Landau levels with both Rashba and Dresselhaus coupling

An electron in the continuum plane has H = ½π² + 0.6(σ_xπ_y − σ_yπ_x) + 0.8(σ_xπ_x − σ_yπ_y) − 0.25σ_z, with π = p + ½(−y, x) for a field B = 1, Pauli matrices σ and ħ = m = e = 1. With n the Landau index, the parity (−1)ⁿσ_z is conserved. Enclose E, the second Landau level of parity −1.

Bounds, including intermediate ones, are rounded outwards (lower ones down, upper ones up). Relative gaps and percentages come from the printed numbers.

The state (n, σ_z) has energy (n + ½) − 0.25σ_z. The Rashba term joins (n, ↑) to (n + 1, ↓), with the squared element 2·1·0.6²(n + 1) = 0.72(n + 1). The Dresselhaus term joins (n, ↓) to (n + 1, ↑), with 1.28(n + 1). The sector is a chain with energies aᵢ and bonds bᵢ from i to i + 1:
i | n, spin | aᵢ | bᵢ²
0 | 0, ↓ | 0.75 | 1.28
1 | 1, ↑ | 1.25 | 1.44
2 | 2, ↓ | 2.75 | 3.84
3 | 3, ↑ | 3.25 | 2.88
4 | 4, ↓ | 4.75 | 6.4
5 | 5, ↑ | 5.25 | 4.32
6 | 6, ↓ | 6.75 | 8.96
7 | 7, ↑ | 7.25 | 5.76
8 | 8, ↓ | 8.75 | 11.52
9 | 9, ↑ | 9.25 | 7.2
10 | 10, ↓ | 10.75 | 14.08
11 | 11, ↑ | 11.25 | 8.64
12 | 12, ↓ | 12.75 | 16.64
13 | 13, ↑ | 13.25 | 10.08

Cutting the chain gives upper bounds. For lower bounds, Cauchy–Schwarz trades each bond b of the tail for shifts −w and −b²/w of its two sites. If the tail then stays above ε, there are at most as many levels below ε as negative pivots dᵢ = aᵢ − ε − bᵢ²/dᵢ₊₁.

Keep 6 sites, with w alternating between 0.96 and 1.6 from b₅ on. Site 6 becomes 6.75 − 1.6 − 4.32/0.96 ≥ 0.650, and site 7 becomes 7.25 − 0.96 − 8.96/1.6 ≥ 0.690. Every two sites these rise by 0.50 and 0.40. At ε = 0.542:
  d₅ = 4.708 − 0.96 ≈ 3.748
  d₄ = 4.208 − 6.4/3.748 ≈ 2.500423
  d₃ = 2.708 − 2.88/2.500423 ≈ 1.556195
  d₂ = 2.208 − 3.84/1.556195 ≈ −0.25956
  d₁ = 0.708 + 1.44/0.25956 ≈ 6.256
  d₀ = 0.208 − 1.28/6.256 ≈ 0.0034
With one negative pivot, E ≥ 0.542. The plain cut at ε = 0.589 has
  d₅ = 4.661
  d₄ = 4.161 − 6.4/4.661 ≈ 2.787904
  d₃ = 2.661 − 2.88/2.787904 ≈ 1.627966
  d₂ = 2.161 − 3.84/1.627966 ≈ −0.19777
  d₁ = 0.661 + 1.44/0.19777 ≈ 7.942
  d₀ = 0.161 − 1.28/7.942 ≈ −0.00017
With two negative pivots, E ≤ 0.589.

Keep 12 sites, with w alternating between 0.8 and 1.4 from b₁₁ on. Site 12 becomes 12.75 − 1.4 − 8.64/0.8 ≥ 0.55000000, and site 13 becomes 13.25 − 0.8 − 16.64/1.4 ≥ 0.56428571. Every two sites these rise by 0.20 and 0.17. At ε = 0.54523196:
  d₁₁ = 10.70476804 − 0.8 ≈ 9.90476804
  d₁₀ = 10.20476804 − 14.08/9.90476804 ≈ 8.783230459
  d₉ = 8.70476804 − 7.2/8.783230459 ≈ 7.8850240934
  d₈ = 8.20476804 − 11.52/7.8850240934 ≈ 6.7437706019
  d₇ = 6.70476804 − 5.76/6.7437706019 ≈ 5.8506464602
  d₆ = 6.20476804 − 8.96/5.8506464602 ≈ 4.6733133433
  d₅ = 4.70476804 − 4.32/4.6733133433 ≈ 3.7803703627
  d₄ = 4.20476804 − 6.4/3.7803703627 ≈ 2.5118122219
  d₃ = 2.70476804 − 2.88/2.5118122219 ≈ 1.5581855149
  d₂ = 2.20476804 − 3.84/1.5581855149 ≈ −0.2596368484
  d₁ = 0.70476804 + 1.44/0.2596368484 ≈ 6.25097617
  d₀ = 0.20476804 − 1.28/6.25097617 ≈ 0.000000022
With one negative pivot, E ≥ 0.54523196. The plain cut at ε = 0.54523271 has
  d₁₁ = 10.70476729
  d₁₀ = 10.20476729 − 14.08/10.7047673 ≈ 8.88946546
  d₉ = 8.70476729 − 7.2/8.88946546 ≈ 7.89481983
  d₈ = 8.20476729 − 11.52/7.89481983 ≈ 6.74558263
  d₇ = 6.70476729 − 5.76/6.74558263 ≈ 5.850875148
  d₆ = 6.20476729 − 8.96/5.850875148 ≈ 4.673372452
  d₅ = 4.70476729 − 4.32/4.673372452 ≈ 3.7803813044
  d₄ = 4.20476729 − 6.4/3.7803813044 ≈ 2.51181637191
  d₃ = 2.70476729 − 2.88/2.51181637191 ≈ 1.55818665926
  d₂ = 2.20476729 − 3.84/1.55818665926 ≈ −0.2596357885
  d₁ = 0.70476729 + 1.44/0.2596357885 ≈ 6.25099806
  d₀ = 0.20476729 − 1.28/6.25099806 ≈ −0.000000011
With two negative pivots, E ≤ 0.54523271.

In exact arithmetic, with gaps relative to the cyclotron energy 1:
sites | first w | lower | upper | relative gap | seconds
2 | 1.4 | −0.2 | 2.2 | 2.4 | 0.03
3 | 2.4 | 0.2 | 1.6 | 1.4 | 0.03
4 | 1.3 | 0.48 | 0.92 | 0.44 | 0.03
5 | 1.8 | 0.52 | 0.71 | 0.19 | 0.03
6 | 0.96 | 0.542 | 0.589 | 0.047 | 0.03
8 | 0.86 | 0.5452 | 0.5476 | 0.0024 | 0.04
10 | 0.85 | 0.545229 | 0.545287 | 5.8e-5 | 0.04
12 | 0.8 | 0.54523196 | 0.54523271 | 7.5e-7 | 0.04
15 | 1.4 | 0.54523196675 | 0.54523196744 | 6.9e-10 | 0.04

The eigenstate's weights on sites 0 to 11 are about 0.27556, 0.00903, 0.19283, 0.30497, 0.13921, 0.06234, 0.01233, 0.00323, 4.1e-4, 7.6e-5, 7.1e-6 and 1.0e-6 (uncertified). They give ⟨σ_z⟩ ≈ −0.241. Second-order perturbation theory from site 1 gives 1.25 + 1.28/0.5 − 1.44/1.5 ≈ 2.850, which is above the best upper bound by 230% of 1.

The first three levels of each parity:
parity | level | lower | upper
+1 | 1 | −0.49181 | −0.49180
+1 | 2 | 0.41536 | 0.41537
+1 | 3 | 1.36316 | 1.36317
−1 | 1 | −0.50040 | −0.50039
−1 | 2 | 0.54523 | 0.54524
−1 | 3 | 1.65105 | 1.65106
The ground level has parity −1, and the first gap lies between 0.00858 and 0.00860, against 0.5 without spin–orbit coupling.